Two biased qubits with antisymmetric exchange, and one mode with transverse coupling

With Pauli matrices X, Y, Z and an untruncated oscillator a, in units of a's quantum,
H = 0.5(X₁ + X₂ + Z₂) + 0.25Z₁ − 0.5(X₁Z₂ − Z₁X₂) + a†a + 0.4(X₁ − X₂)(a + a†).
Bound the ground energy E from below, by sums of squares and by constraints on the ground state's moments.

Bounds are rounded outwards (lower ones down, upper ones up). Gaps and percentages come from the printed numbers, unless stated otherwise.

H is real. A Ritz state with up to 8 quanta gives E ≤ −1.83220198, which is S ≈ 0.127 below the uncoupled level at −1.705. Dropping the square A†A with A = 0.4(X₁ − X₂) + a leaves −0.32 + 0.5(X₁ + X₂ + Z₂) + 0.25Z₁ + 0.32X₁X₂ − 0.5(X₁Z₂ − Z₁X₂), so E ≥ −1.9453, a gap of 0.89 S.

Any other squares A†A may be dropped too, if what remains acts on the qubits alone. Letting A combine a, a† and qubit operators of the same symmetry gives −1.83267, closing 99.6% of that gap. No single further pair of terms, a Pauli operator times a lowering and a raising operator, gains much.

Pruned and rounded, such a certificate is H = R + Σ Qᵢⱼvᵢ†vⱼ, with Q positive semidefinite and given by its lower triangle:
v = (X₁, X₂, iY₂, iX₁Y₂, iY₁X₂, Z₁X₂, Z₁Z₂, a, a†),
Q = [0.185; −0.248, 0.511; 0.106, −0.254, 0.134; −0.088, 0.212, −0.11, 0.094; −0.056, 0.133, −0.069, 0.058, 0.038; −0.022, 0.087, −0.05, 0.041, 0.026, 0.024; 0.018, −0.073, 0.041, −0.034, −0.022, −0.018, 0.017; 0.356, −0.272, 0.07, −0.058, −0.037, 0.028, −0.024, 0.96; 0.044, −0.128, 0.07, −0.058, −0.037, −0.028, 0.024, 0, 0.04].
Expanding reproduces H's terms with oscillators, here up to adjoints:
X₁a: 0.356 + 0.044 = 0.4
X₂a: −0.272 − 0.128 = −0.4
a†a: 0.96 + 0.04 = 1
iY₂a: −0.07 + 0.07 = 0
iX₁Y₂a: 0.058 − 0.058 = 0
iY₁X₂a: 0.037 − 0.037 = 0
Z₁X₂a: 0.028 − 0.028 = 0
Z₁Z₂a: −0.024 + 0.024 = 0
What remains is R = −1.043 + 0.668X₁ + 0.076Z₁ + 0.5X₂ − 0.008Z₂ + 0.496X₁X₂ − 0.076X₁Z₂ + 0.306Z₁X₂ − 0.216Z₁Z₂, whose lowest eigenvalue gives E ≥ −1.853. This short version closes 82% of the first gap.

Allowing every A that is linear in the oscillator is the same as minimizing ⟨H⟩ over moments of degree 2 with all ⟨A†A⟩ ≥ 0, and gives −1.8322054. An eigenstate also has ⟨[H, O]⟩ = 0, which that optimum violates. Of the most violated cases, these four gain most, with shares from unrounded bounds:
[H, X₁a²] = −0.8a + 0.8X₁X₂a − 2X₁a² + 0.5iY₁a² + iY₁X₂a² has the mean −0.0013. Imposed alone, it closes 10% of what is left.
[H, Z₁X₂a] = 0.4Z₁ − 0.4iY₁X₂ − i(Y₁X₂a − Z₁Y₂a) − Z₁X₂a − 0.8i(Y₁X₂a² + Y₁X₂a†a) has the mean 4.5e-4. Imposed alone, it closes 1.9% of what is left.
[H, Z₁a] = −0.4iY₁ + 0.4Z₁X₂ − iY₁a − Z₁a + iY₁Z₂a − 0.8i(Y₁a² + Y₁a†a) has the mean 3.6e-4. Imposed alone, it closes 1.2% of what is left.
[H, X₁X₂a²] = 0.8(X₁a − X₂a) + i(Y₁a² − Y₂a²) − 2X₁X₂a² + iX₁Y₂a² + 0.5iY₁X₂a² has the mean −6.2e-4. Imposed alone, it closes 1.2% of what is left.
A ground state has ⟨O†[H, O]⟩ ≥ 0 as well, since O cannot lower its energy. One case limits the fourth moment:
O = a²: ⟨0.8(X₁a†²a − X₂a†²a) + 2a†²a²⟩ ≤ 0.

In the table O runs over the products whose commutator fits the degree, and ⟨Oᵢ†[H, Oⱼ]⟩ is a positive matrix.
constraints | moments | lower bound | gap/S | time
degree 2: squares | 51 | −1.8322054 | 2.7e-5 | 20 ms
and [H, O] | 51 | −1.83220211 | 1.0e-6 | 20 ms
and O†[H, O] | 51 | −1.83220210 | 9.4e-7 | 50 ms
degree 4: squares alone | 125 | −1.8322054 | 2.7e-5 | 40 ms
and O†[H, O] for O = a² | 125 | −1.83220230 | 2.5e-6 | 50 ms
and [H, O] | 125 | −1.83220209 | 8.7e-7 | 60 ms
and O†[H, O] | 125 | −1.83220200* | 1.6e-7 | 0.2 s
*Proved, but the solver was too inaccurate to tell whether these constraints give more.
Squares of degree 4 alone gain nothing, as their quartic terms cannot cancel. The solver's residuals are bounded with the ground state's ‖aᵏψ‖ ≤ 0.8ᵏ, which follows from taking those powers for O. Maximizing ⟨H⟩ under the last row's constraints gives E ≤ −1.8322019 with no trial state.

With ⟨H⟩ held below the Ritz bound, the sixth row encloses these moments of the equal mixture of ground states:
moment | first row's optimum (uncertified) | proved
⟨X₁⟩ | −0.923 | [−0.9230, −0.9229]
⟨Z₁⟩ | −0.056 | [−0.0565, −0.0564]
⟨X₂⟩ | −0.115 | [−0.1155, −0.1154]
⟨Z₂⟩ | −0.887 | [−0.8873, −0.8872]
⟨X₁Z₂⟩ | 0.949 | [0.9491, 0.9492]
⟨Z₁X₂⟩ | −0.358 | [−0.3584, −0.3583]
⟨X₁a⟩ | −0.310 | [−0.3096, −0.3095]
⟨X₂a⟩ | 0.103 | [0.1027, 0.1028]
⟨a²⟩ | 0.165 | [0.1649, 0.1650]